A characteristic polynomial for the quantum dimer model on a square antiprism

The bonds ⟨ij⟩ are 1–2, 1–3, 1–7, 1–8, 2–3, 2–4, 2–8, 3–4, 3–5, 4–5, 4–6, 5–6, 5–7, 6–7, 6–8, 7–8. The states are the coverings of all sites by disjoint bonds. Each way of re-pairing two dimers has amplitude −t, and adds v to the energy of the covering that allows it. Enclose the lowest eigenvalue E₀ for
  (a) t = 1; v = −1
  (b) t = 1; v = −4
  (c) t = 1; v = −2
  (d) t = 1; v = 2

Bounds are rounded outwards (lower ones down, upper ones up). Percentages come from the rounded numbers as printed.

(a) No off-diagonal element is positive, so by Perron–Frobenius some ground state is nonnegative and has every symmetry. Up to the site permutations (1 2 3 4 5 6 7 8) and (1 3)(4 8)(5 7), the amplitudes (with their weights) are ψ₁ on [1–2 3–4 5–6 7–8] (2), ψ₂ on [1–2 3–4 5–7 6–8] (8), ψ₃ on [1–3 2–4 5–7 6–8] (4). The weight w counts the configurations that share an amplitude. H is symmetric for the squared norm Σ wψ², and ⟨H⟩ = Σ wψ(Hψ)/Σ wψ². On the amplitudes, H acts as
  (Hψ)₁ = −4ψ₁ − 4ψ₂
  (Hψ)₂ = −ψ₁ − 2ψ₂ − ψ₃
  (Hψ)₃ = −2ψ₂ − 6ψ₃
The sums of the principal minors, size by size, are −4 − 2 − 6 = −12; 4 + 24 + 10 = 38; −16. So q(x) = det(x − H) = x³ + 12x² + 38x + 16.

Expand about a whole number just below the spectrum: q(−7 + u) = u³ − 9u² + 17u − 5. The roots u are real because H is Hermitian, and positive because the signs alternate. With cₖ the coefficient of uᵏ, Σ 1/u = −c₁/c₀ and Σ 1/u² = (c₁² − 2c₀c₂)/c₀², and each sum exceeds the term of the lowest root. Σ 1/u = 17/5 gives E₀ ≥ −6.7059 (Newton's step), and Σ 1/u² = (17² − 2·5·9)/5² gives E₀ ≥ −7 + 5/√199 ≥ −6.6456. The quotient of the sums is a weighted mean of the roots, so E₀ ≤ −7 + 17·5/199 ≤ −6.5728. The trial state ψ = (3, 2, 6) has Hψ = (−20, −13, −40) and ⟨H⟩ = (−120 − 208 − 960)/(18 + 32 + 144) = −644/97 ≤ −6.6391.

Hence −6.6456 ≤ E₀ ≤ −6.6391, a gap of 0.25% of the trial energy's depth below the best unsymmetrized configuration (at −4). Numerically (uncertified) E₀ ≈ −6.64002, so the lower bound has 86% of the slack.

(b) Now
  (Hψ)₁ = −16ψ₁ − 4ψ₂
  (Hψ)₂ = −ψ₁ − 8ψ₂ − ψ₃
  (Hψ)₃ = −2ψ₂ − 18ψ₃
The minors add to −16 − 8 − 18 = −42; 124 + 288 + 142 = 554; −2200. So q(x) = x³ + 42x² + 554x + 2200.

Now q(−19 + u) = u³ − 15u² + 41u − 23. Σ 1/u = 41/23 gives E₀ ≥ −18.4391, and Σ 1/u² = (41² − 2·23·15)/23² gives E₀ ≥ −19 + 23/√991 ≥ −18.2694. Their quotient gives E₀ ≤ −19 + 41·23/991 ≤ −18.0484. The trial state ψ = (2, 1, 8) has Hψ = (−36, −18, −146) and ⟨H⟩ = (−144 − 144 − 4672)/(8 + 8 + 256) = −310/17 ≤ −18.2352.

Hence −18.2694 ≤ E₀ ≤ −18.2352, a gap of 1.5% of the trial energy's depth below the best unsymmetrized configuration (at −16). Numerically E₀ ≈ −18.2367, so the lower bound has 96% of the slack.

(c) Now
  (Hψ)₁ = −8ψ₁ − 4ψ₂
  (Hψ)₂ = −ψ₁ − 4ψ₂ − ψ₃
  (Hψ)₃ = −2ψ₂ − 10ψ₃
The minors add to −8 − 4 − 10 = −22; 28 + 80 + 38 = 146; −264. So q(x) = x³ + 22x² + 146x + 264.

Now q(−11 + u) = u³ − 11u² + 25u − 11. Σ 1/u = 25/11 gives E₀ ≥ −10.5600, and Σ 1/u² = (25² − 2·11·11)/11² gives E₀ ≥ −11 + 11/√383 ≥ −10.4380. Their quotient gives E₀ ≤ −11 + 25·11/383 ≤ −10.2819. The trial state ψ = (3, 2, 9) has Hψ = (−32, −20, −94) and ⟨H⟩ = (−192 − 320 − 3384)/(18 + 32 + 324) = −1948/187 ≤ −10.4171.

Hence −10.4380 ≤ E₀ ≤ −10.4171, a gap of 0.86% of the trial energy's depth below the best unsymmetrized configuration (at −8). Numerically E₀ ≈ −10.4196, so the lower bound has 88% of the slack.

(d) Now
  (Hψ)₁ = 8ψ₁ − 4ψ₂
  (Hψ)₂ = −ψ₁ + 4ψ₂ − ψ₃
  (Hψ)₃ = −2ψ₂ + 6ψ₃
The minors add to 8 + 4 + 6 = 18; 28 + 48 + 22 = 98; 152. So q(x) = x³ − 18x² + 98x − 152.

Now q(2 + u) = u³ − 12u² + 38u − 20. Σ 1/u = 19/10 gives E₀ ≥ 2.5263, and Σ 1/u² = (38² − 2·20·12)/20² gives E₀ ≥ 2 + 20/√964 ≥ 2.6441. Their quotient gives E₀ ≤ 2 + 38·20/964 ≤ 2.7884. The trial state ψ = (6, 8, 5) has Hψ = (16, 21, 14) and ⟨H⟩ = (192 + 1344 + 280)/(72 + 512 + 100) = 454/171 ≤ 2.6550.

Hence 2.6441 ≤ E₀ ≤ 2.6550, a gap of 0.81% of the trial energy's depth below the best unsymmetrized configuration (at 4). Numerically E₀ ≈ 2.6540, so the lower bound has 91% of the slack.